Do 4sσ and 6hσ cross in NeF¹⁸⁺?

An electron in ℝ³ has H = −½Δ − 10/r_A − 9/r_B in atomic units, with A and B fixed R apart. In ξ = (r_A+r_B)/R and η = (r_B−r_A)/R, the level 4sσ has axial angular momentum m = 0, 3 nodes in ξ and no node in η, and 6hσ has m = 0, no node in ξ and 5 nodes in η (the names are those of the united atom). Are their energies E(R) ever equal?

Bounds are rounded outwards (lower ones down, upper ones up). The column "apart by at least" and the percentage come from the printed bounds.

4sσ starts from charge 19's 4s as −361/32 + (5415/16)R². At large R, 4sσ becomes A's n = 4 parabolic state with n₁ = 3, n₂ = 0, at −25/8. There it is about −25/8 − 9/R + 81/(5R²).
6hσ starts from charge 19's 6h as −361/72 − 0.2337R². The levels 1sσ, 2pσ, … differ only in η nodes and never cross. At large R the first 5 go to A's n = 1 to 3 and B's n = 1 to 2, so 6hσ ends at −9/2 on B, with n = 3 and parabolic numbers n₁ = 0, n₂ = 2. There it is about −9/2 − 10/R − 10/R².
These series put 4sσ lower at small R and 6hσ lower at large R.

With E = −2p²/R², 2r_Ar_B(H−E) is the sum of X = −∂(ξ²−1)∂ + p²(ξ²−1) − 19Rξ on ξ > 1 and Y = −∂(1−η²)∂ + p²(1−η²) − Rη on |η| < 1. 4sσ pairs X's fourth eigenvalue α with Y's lowest β, and 6hσ the lowest with the sixth. As α + β grows with p and vanishes at the level, a level is above a trial energy exactly when its α + β > 0 there. On Laguerre and Legendre series, X and Y are diagonal plus a sum of squares. Dropping the squares beyond a cut gives exact floors under α and β, and zeroing the coefficients beyond it gives ceilings.
At R = 1.3 and p = 2.2, 4sσ has α ≤ −5 and β ≤ 3, so α + β ≤ −2; 6hσ has α ≥ −31.5 and β ≥ 32.4, so α + β ≥ 0.9. So 4sσ < −2(2.2/1.3)² < 6hσ.
At R = 2 and p = 3.5, 4sσ has α ≥ −1 and β ≥ 4, so α + β ≥ 3; 6hσ has α ≤ −38 and β ≤ 37, so α + β ≤ −1. So 6hσ < −2(3.5/2)² < 4sσ.
Hence they cross between 1.3 and 2. At 2, cuts at N Laguerre and L Legendre terms give:
N | L | 6hσ | 4sσ | apart by at least | time
5 | 7 | [−8.31, −6.58] | [−5.62, −5.60] | 0.96 | 20 ms
5 | 9 | [−6.76, −6.73] | [−5.62, −5.60] | 1.11 | 20 ms

Bisecting [1.3, 2], with cuts that enclose each level to 1/30 of their difference before rounding:
R | 4sσ | 6hσ | lower | N, L (each the larger of the two levels')
1.6 | [−5.962, −5.960] | [−5.889, −5.888] | 4sσ | 6, 10
1.8 | [−5.78, −5.76] | [−6.29, −6.27] | 6hσ | 5, 9
1.7 | [−5.87, −5.85] | [−6.07, −6.06] | 6hσ | 5, 10
1.65 | [−5.912, −5.910] | [−5.975, −5.974] | 6hσ | 6, 10
1.62 | [−5.941, −5.940] | [−5.923, −5.922] | 4sσ | 6, 10
1.64 | [−5.922, −5.920] | [−5.957, −5.956] | 6hσ | 6, 10
1.63 | [−5.9305, −5.9303] | [−5.9393, −5.9392] | 6hσ | 6, 10
1.625 | [−5.9354, −5.9353] | [−5.9307, −5.9306] | 4sσ | 6, 10
A crossing lies in [1.625, 1.63], a range of 0.31%. The product RE falls as R grows, by the virial theorem, so the energy there is between 1.63×(−5.9304)/1.625 ≥ −5.949 and 1.625×(−5.9353)/1.63 ≤ −5.917, using long cuts for 4sσ's floor at 1.63 and its ceiling at 1.625.

There, uncertified, 4sσ has kinetic energy 4.32, ⟨ξ⟩ = 2.11 and ⟨η⟩ = 0.77 in its eigenfunctions of X and Y, and 6hσ has 8.73, 1.73 and −0.01, so the slopes differ by 4.41/1.63 ≈ 2.7. Both have m = 0, yet the non-crossing rule fails, because α is a further conserved quantity: about −3.19 for 4sσ and −34.0 for 6hσ.

Since RE falls, on a stretch [x, y] the difference 4sσ − 6hσ is at least (y × 4sσ's floor at y − x × 6hσ's ceiling at x)/y:
on [2.9, 4], (2.9×8 − 4×4.7)/4 ≥ 1.10;
on [2.16, 2.9], (2.16×7 − 2.9×5.1)/2.9 ≥ 0.113;
on [2, 2.16], (2×6.7 − 2.16×5.5)/2.16 ≥ 0.703.
That excludes a crossing from 2 to 4.